Replacing the long-range repulsion in a 12-dot piece of the triangular lattice by a short-range lower bound

The dots, with one orbital each, lie on a triangular grid:

   1
 2   3   4   5       6
   7       8   9  10
            11  12

The 18 nearest-neighbour bonds are 1–2–3–4–5, 8–9–10, 11–12, 1–3, 2–7, 3–7, 4–8, 5–8, 5–9, 6–10, 8–11, 9–11, 9–12 and 10–12. The Hamiltonian is H = −t Σ hᵢⱼ + U Σ nᵢ↑nᵢ↓ + Σ Vᵢⱼnᵢnⱼ, where hᵢⱼ = Σσ (c†ᵢσ cⱼσ + h.c.) hops along a bond. Here t = 1 and U = 12, so energies are in units of t. The last sum has each pair of dots once. At r spacings apart, Vᵢⱼ is 4/r rounded to 0.01.

E₀ is the lowest energy of this finite extended Hubbard model with three electrons. How much of the repulsion can a short-range model keep, while staying below it as an operator?

Bounds are rounded outwards (lower ones down, upper ones up), and the uniform repulsion W is rounded down. Errors come from the printed numbers.

Up to one-body terms the repulsion is ½Σᵢⱼ Vᵢⱼnᵢnⱼ, with Vᵢᵢ = U. Some of its rows are:
dot 1: 12.00, 4.00, 4.00, 2.31, 1.51, 0.87, 2.31, 1.51, 1.15, 0.92, 1.11, 0.92
dot 2: 4.00, 12.00, 4.00, 2.00, 1.33, 0.80, 4.00, 1.51, 1.11, 0.87, 1.15, 0.92
dot 3: 4.00, 4.00, 12.00, 4.00, 2.00, 1.00, 4.00, 2.31, 1.51, 1.11, 1.51, 1.15
dot 4: 2.31, 2.00, 4.00, 12.00, 4.00, 1.33, 2.31, 4.00, 2.31, 1.51, 2.00, 1.51
dot 5: 1.51, 1.33, 2.00, 4.00, 12.00, 2.00, 1.51, 4.00, 4.00, 2.31, 2.31, 2.00
dot 6: 0.87, 0.80, 1.00, 1.33, 2.00, 12.00, 0.87, 1.51, 2.31, 4.00, 1.51, 2.00

Put xᵢ = nᵢ − ρᵢ, with ρ = (0.23, 0.37, 0.24, 0.13, 0.22, 0.19, 0.16, 0.29, 0.3, 0.35, 0.23, 0.29) rounded from the density of H's numerical ground state and adjusted so that Σxᵢ = 0; all eigenvalues below are on such neutral vectors. If V − W is positive semidefinite on them, dropping ½x·(V − W)x can only lower the energy. This is Onsager's argument, and it leaves the repulsion W and a one-body potential. The simpler model's ground state, tried in the full H, also gives an upper bound. A uniform on-site W can be as large as V's least eigenvalue, 6.500, whose charge pattern is (0.12, 0.03, −0.44, 0.52, −0.35, 0.09, 0.15, −0.30, 0.48, −0.21, −0.01, −0.09). With W = 6.49, the dropped term's mean in H's numerical ground state is spread over V's eigenvectors as follows.

eigenvalue v | ⟨x²⟩ along it | ½(v − 6.49)⟨x²⟩
6.500 | 0.2275 | 0.001
6.711 | 0.2729 | 0.030
7.112 | 0.2477 | 0.077
7.362 | 0.2828 | 0.123
7.562 | 0.2717 | 0.146
8.771 | 0.2252 | 0.257
8.807 | 0.2120 | 0.246
9.696 | 0.1913 | 0.307
11.621 | 0.1676 | 0.430
13.554 | 0.1124 | 0.397
19.680 | 0.0227 | 0.150

A small semidefinite program then chooses, for each of three ranges, a W that is positive semidefinite on neutral vectors and makes that mean nearly least, and V − W ⪰ 0 is checked exactly after rounding. The longest-ranged W is not shown. The table has each entry where some W isn't 0.

dot or pair | V | W on-site | W up to one bond
1 | 12.00 | 6.77 | 9.47
2 | 12.00 | 7.86 | 10.09
3 | 12.00 | 6.99 | 8.14
4 | 12.00 | 5.31 | 8.79
5 | 12.00 | 7.00 | 9.11
6 | 12.00 | 8.53 | 9.75
7 | 12.00 | 6.18 | 9.35
8 | 12.00 | 6.97 | 8.85
9 | 12.00 | 6.51 | 8.63
10 | 12.00 | 5.87 | 9.53
11 | 12.00 | 6.17 | 9.02
12 | 12.00 | 7.27 | 9.33
1–2 | 4.00 | 0 | 1.87
1–3 | 4.00 | 0 | 1.02
2–3 | 4.00 | 0 | 1.36
2–7 | 4.00 | 0 | 1.82
3–4 | 4.00 | 0 | 0.96
3–7 | 4.00 | 0 | 1.00
4–5 | 4.00 | 0 | 1.49
4–8 | 4.00 | 0 | 1.39
5–8 | 4.00 | 0 | 1.60
5–9 | 4.00 | 0 | 1.14
6–10 | 4.00 | 0 | 1.95
8–9 | 4.00 | 0 | 1.20
8–11 | 4.00 | 0 | 1.31
9–10 | 4.00 | 0 | 1.29
9–11 | 4.00 | 0 | 1.15
9–12 | 4.00 | 0 | 1.27
10–12 | 4.00 | 0 | 1.67
11–12 | 4.00 | 0 | 1.62

Each interacting model's energy is certified by Cholesky factorization in every spin sector, in about 0.06 s. The best determinant found gives −2.670, which is 0.377 above the last row's upper bound. Errors are measured from that bound, as shares of this correlation energy.

W | largest eigenvalue of V − W | dropped term's mean in H's state | Σ⟨nᵢ↑nᵢ↓⟩ in the simpler model | E₀ ≥ | E₀ ≤ | lower bound's error
none (Hartree) | 19.68 | 9.412 | 0.23 | −13.791 | 0.354 | 2850%
uniform on-site | 13.19 | 2.164 | 0.05 | −5.518 | −1.958 | 655%
on-site | 12.84 | 1.784 | 0.05 | −5.199 | −1.937 | 571%
up to one bond | 6.75 | 0.424 | 0.02 | −3.493 | −3.018 | 118%
up to two bonds | 3.62 | 0.145 | 0.02 | −3.197 | −3.042 | 40%
all of V | 0.00 | 0.000 | 0.02 | −3.048 | −3.047 | –

Cutting V off in the fluctuations x, while keeping the one-body potential, isn't safe. Taking U alone or U and the bonds' Vᵢⱼ as W leaves least eigenvalues of −5.50 and −6.26 in V − W, and gives energies of about 0.805 and −2.673, both above E₀.